Two electrons in a plane and a fixed charge of 1.2: a short moment bootstrap, with its complete proof

Electrons 1 and 2 move in the xy plane around a fixed nucleus of charge 1.2. Their distances from it are a and b, and from each other u, and ∇ acts on the coordinates of both. E is the ground-state energy. In atomic units
  H = −∇²/2 + V, with V = −6/(5a) − 6/(5b) + 1/u.
A large variational calculation gives E ≈ −3.53309 (computed), and the continuum starts at −2.88. The task is to bound E from below without a basis set, by a proof that can be checked by hand.

Use Hylleraas's coordinates s = a + b, t = a − b and u. Let p = ab, and let c = (a² + b² − u²)/(2ab) be the cosine of the angle at the nucleus. So V = 1/u − 6s/(5p), and the configurations are |t| ≤ u ≤ s. The lowest state is unique and has no nodes, so it is a function of s, t and u that is even in t. With Δ = ∇²,
  |∇s|² = 2, |∇t|² = 2, |∇u|² = 2, ∇s·∇t = 0, ∇s·∇u = s(1 − c)/u, ∇t·∇u = t(1 + c)/u, Δs = s/p, Δt = −t/p, Δu = 2/u.

Let ψ be the lowest state, ⟨X⟩ the mean of X with weight |ψ|², and g = ∇ ln ψ. For any function f, ⟨f(H − E)⟩ = 0, which after integrating by parts reads
  ⟨f|g|²/2 + f(V − E) − Δf/4⟩ = 0.
For any vector field Y, integrating by parts gives
  ⟨Y·g + div Y/2⟩ = 0,
where div(h∇v) = ∇h·∇v + hΔv. Here Y and ∇f must stay bounded near the charges, have no jumps, and grow at most like a power, so that no boundary term is left. The bootstrap keeps a few of these identities, forgets that they come from a wave function, and allows any probability distribution of the configuration and of g that satisfies them. The bound is the lowest energy of any allowed distribution. An identity that this distribution already satisfies can't improve it alone. One that it violates may not either, if other distributions tie with it. To prove a bound, add the identities with multipliers, so that f and Y become sums, and κ multiplies the virial theorem, ⟨|g|²/2 − V′/2⟩ = 0, where V′ is the derivative of V with respect to a dilation, which multiplies each term by its degree in length. Completing the square in g gives
  ⟨f(V − E) − κV′/2 − Δf/4 + div Y/2 − |Y|²/(2(f + κ))⟩ ≤ 0, provided that f ≥ 0 and f + κ ≥ 0.
So if the function in these brackets is nowhere negative with E₀ in place of E, then (E − E₀)⟨f⟩ ≥ 0, and E ≥ E₀. “Proved” means that this was verified rigorously for all configurations by Bernstein subdivision. Proved bounds are rounded outwards. Limits are for ε → 0⁺, and a vanishing probability can still add to a mean that is large there. The distributions are rounded, so they meet even the kept identities only to within about 3% of their terms.

Each round scans a list of 11 simple identities for single additions, taking each f with its matching Y. It also looks for groups, by adding all the identities up to some degree and, if they gain, dropping the least useful in turn. It sets aside additions that gain too little, are numerically doubtful, or would make more than 6 identities in all. Of the rest it keeps the one with the largest estimate of ln(old gap/new gap)/(n + 1), even if another has a better bound. Here n is the number of identities added, and the gap is to the computed E. Any other additions shown are picked afterwards, and only if their bounds are worse and don't nearly tie. The tests on the distributions also come afterwards, and play no part in the choice.

Start with (1) and (2):
  (1) f = 1: ⟨|g|²⟩/2 + ⟨1/u⟩ − 6⟨s/p⟩/5 − E = 0.
  (2) Y = ∇s: ⟨∇s·g⟩ + ⟨s/p⟩/2 = 0.
With f = 1 and Y = 2.4∇s, E ≥ −5.8 is proved.
The allowed distribution with the lowest energy is about this one (computed), which no wave function has:
  probability 1 at s = 1/ε, t = 0, u = 1/ε (both far away, in line on opposite sides of the nucleus), with g = −2.4∇s
  probability 4.8ε at s = 1 + ε, t = 1, u = 1 (electron 2 at the nucleus, in line on the same side of the nucleus), with g = −2.4∇s

Round 1. Some of the candidate identities, tested on this distribution with E = −5.8:
  (3) f = u: ⟨u|g|²⟩/2 − ⟨1/u⟩/2 + 1 − 6⟨su/p⟩/5 − E⟨u⟩ = 0.
    Here the left side tends to +∞.
  (4) Y = u∇s: ⟨u∇s·g⟩ + ⟨s(1 − c)/u⟩/2 + ⟨su/p⟩/2 = 0.
    Here the left side tends to −∞.
  (5) Y = u∇u: ⟨u∇u·g⟩ + 2 = 0.
    Here the left side tends to −∞.
  (6) Y = t∇t: ⟨t∇t·g⟩ + 1 − ⟨t²/p⟩/2 = 0.
    Here the left side is 0 + 1.00 − 4.80 ≈ −3.80.
  (7) f = s: ⟨s|g|²⟩/2 + ⟨s/u⟩ − ⟨s/p⟩/4 − 6⟨s²/p⟩/5 − E⟨s⟩ = 0.
    Here the left side tends to +∞.
  (8) Y = s∇s: ⟨s∇s·g⟩ + 1 + ⟨s²/p⟩/2 = 0.
    Here the left side tends to −∞.
  (9) Y = ∇u: ⟨∇u·g⟩ + ⟨1/u⟩ = 0.
    Here the left side is −4.80 + 0 ≈ −4.80.
  (10) The virial theorem, from ⟨[H, G]⟩ = 0 for the generator G of dilations: ⟨|g|²⟩/2 + ⟨1/u⟩/2 − 3⟨s/p⟩/5 = 0.
    Here the left side is 5.76 + 0 − 5.76 ≈ 0.00.
Adding identities to those kept so far would give (computed):
  (3), (4), (5) and (6): E ≥ −3.92
  (7) and (8): no gain (meaning under about 1% of what is left to gain)
  (3) and (4): no gain
  (9): no gain
  (10): no gain
Keep (3), (4), (5) and (6). Leaving one of them out would give, for example (computed):
  (3), (4) and (6) alone: E ≥ −4.10
With none left out, the optimum is near f = 1 + 1.29u and Y = (2.46 + 2u)∇s − 1.1t∇t + 0.307u∇u. The best bound proved along the way, by Bernstein subdivision, is E ≥ −3.93, with f = 1 + 1.274u and Y = (2.45 + 1.97u)∇s − 1.1t∇t + 0.3u∇u.

No short proof is found for E₀ = −3.97 or −4, so settle for E₀ = −4.3. Try larger and larger scales for the multipliers, rounding them to whole numbers one at a time and optimizing the rest again. The shortest proof found has f = 5 + 5u and Y = (12 + 7u)∇s − 5t∇t + u∇u. Then
  Δf = 10/u
  div Y = −6 + 7s(1 − c)/u + 12s/p + 7su/p + 5t²/p
  |Y|² = 2(12 + 7u)² + 2s(1 − c)(12 + 7u) + 50t² − 10t²(1 + c) + 2u²
  U = f(V − E₀) − Δf/4 + div Y/2 = 2.5/u + 23.5 + 3.5s(1 − c)/u − 2.5su/p + 2.5t²/p + 21.5u
No term of f is negative, so it remains to show that 2fU ≥ |Y|². Multiply by D = u(s² − t²), which is positive:
  2DU = 5s² − 5t² + 47s²u − 14st² − 6su² − 27t²u + 43s²u² − 43t²u²
  D|Y|² = 288s²u − 288t²u + 336s²u² − 48st²u + 48su³ − 336t²u² + 30s²t²u + 100s²u³ − 28st²u² + 28su⁴ − 50t⁴u − 80t²u³
  N = D(2fU − |Y|²) = 25s² − 25t² − 28s²u − 70st² − 30su² + 128t²u + 114s²u² − 22st²u − 78su³ − 14t²u² − 30s²t²u + 115s²u³ + 28st²u² − 28su⁴ + 50t⁴u − 135t²u³
N/(Df²) is lowest near s = 0.64, t = 0.64, u = 0.64, so try simple squares, including some that are small there, along with factors that can't be negative in any configuration, and choose among them by linear programming:
  N = 4(2 − 3u)²(s² − t²) + 9(1 − 2u)²(s² − t²) + 9u(1 − 2u)²(su − t²) + u(3s + 20su + 65su² + 29t²u)(s − u) + (53 + 22u)(s − u)(su − t²) + 50u(s² − t²)(u² − t²) + 20t²u(s² − u²) + s(17 + u²)(u² − t²)
In the final forms, every term is a product of squares and of factors that are nonnegative in the allowed ranges, so N ≥ 0 everywhere, and E ≥ −4.3.